Seven quantum particles joined as a network of 10 bonds: bounds from springs

Seven distinguishable particles of mass 1 move in the two-dimensional continuum at zero total momentum. They are bonded along 12, 14, 16, 23, 34, 35, 36, 37, 45, 56, and H = Σpᵢ²/2mᵢ + Σ_bonds v(r), with ħ = 1. Bound the ground-state energy E for v = −1/√r and v = r.

Bounds are rounded outwards (lower ones down, upper ones up), and the constants in their formulas in the safe direction. Percentages come from the printed numbers.

If the kinetic energy is at least Σap², with each p conjugate to its bond, then E is at least the sum of the lowest levels e(a) of ap² + v. The naive split divides each particle's 1/2m equally among its bonds. Any springs kr²/2 on the bonds give a split that wastes nothing: if their ground state has ⟨r²⟩ = D on a bond, then a = kD²/2 and p = Σₗ⟨rₗ·r⟩pₗ/⟨r²⟩ (optimized Hall–Post). In the tables D, a and e are rounded down in turn, and sums count each bond of a row. For k = 1 the normal modes' z = ω² solve (z − 3)(z⁵ − 17z⁴ + 106z³ − 298z² + 371z − 161) = 0, and are 0.942, 1.79, 3, 3.13, 4.81, 6.32, so Σω = ΣD ≈ 10.52.
bonds | naive a | D | a
12 | 1/6 + 1/4 = 5/12 | 1.123616 | 0.631256
14, 16 | 1/6 + 1/6 = 1/3 | 1.055171 | 0.556692
23 | 1/4 + 1/10 = 7/20 | 1.081270 | 0.584572
34, 36 | 1/10 + 1/6 = 4/15 | 0.959241 | 0.460071
35 | 1/10 + 1/6 = 4/15 | 0.946748 | 0.448165
37 | 1/10 + 1/2 = 3/5 | 1.286994 | 0.828176
45, 56 | 1/6 + 1/6 = 1/3 | 1.026016 | 0.526354

For v = −1/√r, scaling gives e(a) ≥ −0.645655/a^(1/3). The best springs obey k ∝ 1/D^(5/4), solved by iteration (0.06 s) and rounded.
bond | naive e | e at k = 1 | tuned k | D | a | e
12 | −0.8645 | −0.7527 | 0.69 | 1.3185 | 0.5997 | −0.7657
14 (×2) | −0.9312 | −0.7849 | 0.81 | 1.1638 | 0.5485 | −0.7888
23 | −0.9162 | −0.7722 | 0.74 | 1.2470 | 0.5753 | −0.7764
34 (×2) | −1.0032 | −0.8364 | 0.96 | 1.0101 | 0.4897 | −0.8192
35 | −1.0032 | −0.8437 | 1 | 0.9804 | 0.4805 | −0.8244
37 | −0.7656 | −0.6876 | 0.45 | 1.8648 | 0.7824 | −0.7007
45 (×2) | −0.9312 | −0.7997 | 0.89 | 1.0788 | 0.5178 | −0.8041
Summing over bonds gives E ≥ −9.2807 (naive), −7.8982 (k = 1) and −7.8914 (tuned k). Parabolas α + 0.168 kr²/2 that touch v lie above it, so envelope theory gives Σα + Σω ≤ −9.6257 + 9.3975 × √0.168, and E ≤ −5.7738. A Gaussian with variances sD has ⟨H⟩ ≤ 2.3494/s − 9.9161/s^(1/4), so E ≤ −7.5714 at s = 0.931. Write it as exp(−ρ²/4s). Any function of this hyperradius ρ sees at most −0.78314∇² − 17.961/√ρ in 12 dimensions, the operator that reproduces those terms, so E ≤ −7.6329.
Thus −7.8914 ≤ E ≤ −7.6329. Relative to the best upper bound, the three splits fall short by 22%, 3.5% and 3.4%, and the envelope misses by 24%. Tuning the springs closes 3% of the gap left at k = 1.

For v = r, scaling gives e(a) ≥ 1.73721 a^(1/3). The best springs obey k ∝ 1/√D, solved by iteration (0.07 s) and rounded.
bond | naive e | e at k = 1 | tuned k | D | a | e
12 | 1.297 | 1.49023 | 0.9 | 1.175938 | 0.622273 | 1.48313
14 (×2) | 1.204 | 1.42908 | 0.94 | 1.085996 | 0.554312 | 1.42704
23 | 1.224 | 1.45255 | 0.92 | 1.125071 | 0.582260 | 1.45063
34 (×2) | 1.118 | 1.34109 | 0.99 | 0.973926 | 0.469523 | 1.35022
35 | 1.118 | 1.32942 | 1 | 0.957253 | 0.458166 | 1.33924
37 | 1.465 | 1.63139 | 0.82 | 1.411566 | 0.816932 | 1.62398
45 (×2) | 1.204 | 1.40263 | 0.96 | 1.043380 | 0.522548 | 1.39924
Summing over bonds gives E ≥ 12.156 (naive), 14.24919 (k = 1) and 14.24998 (tuned k). Parabolas α + 1.03 kr²/2 that touch v lie above it, so envelope theory gives Σα + Σω ≤ 5.170 + 10.182 × √1.03, and E ≤ 15.504. A Gaussian with variances sD has ⟨H⟩ ≤ 2.54538/s + 13.0502 √s, so E ≤ 14.304 at s = 0.534. Functions of its hyperradius see at most −0.848460∇² + 3.84649 ρ in 12 dimensions, so E ≤ 14.291.
Thus 14.24998 ≤ E ≤ 14.291. Relative to the best upper bound, the three splits fall short by 15%, 0.29% and 0.29%, and the envelope misses by 8.5%. Tuning the springs closes 2% of the gap left at k = 1.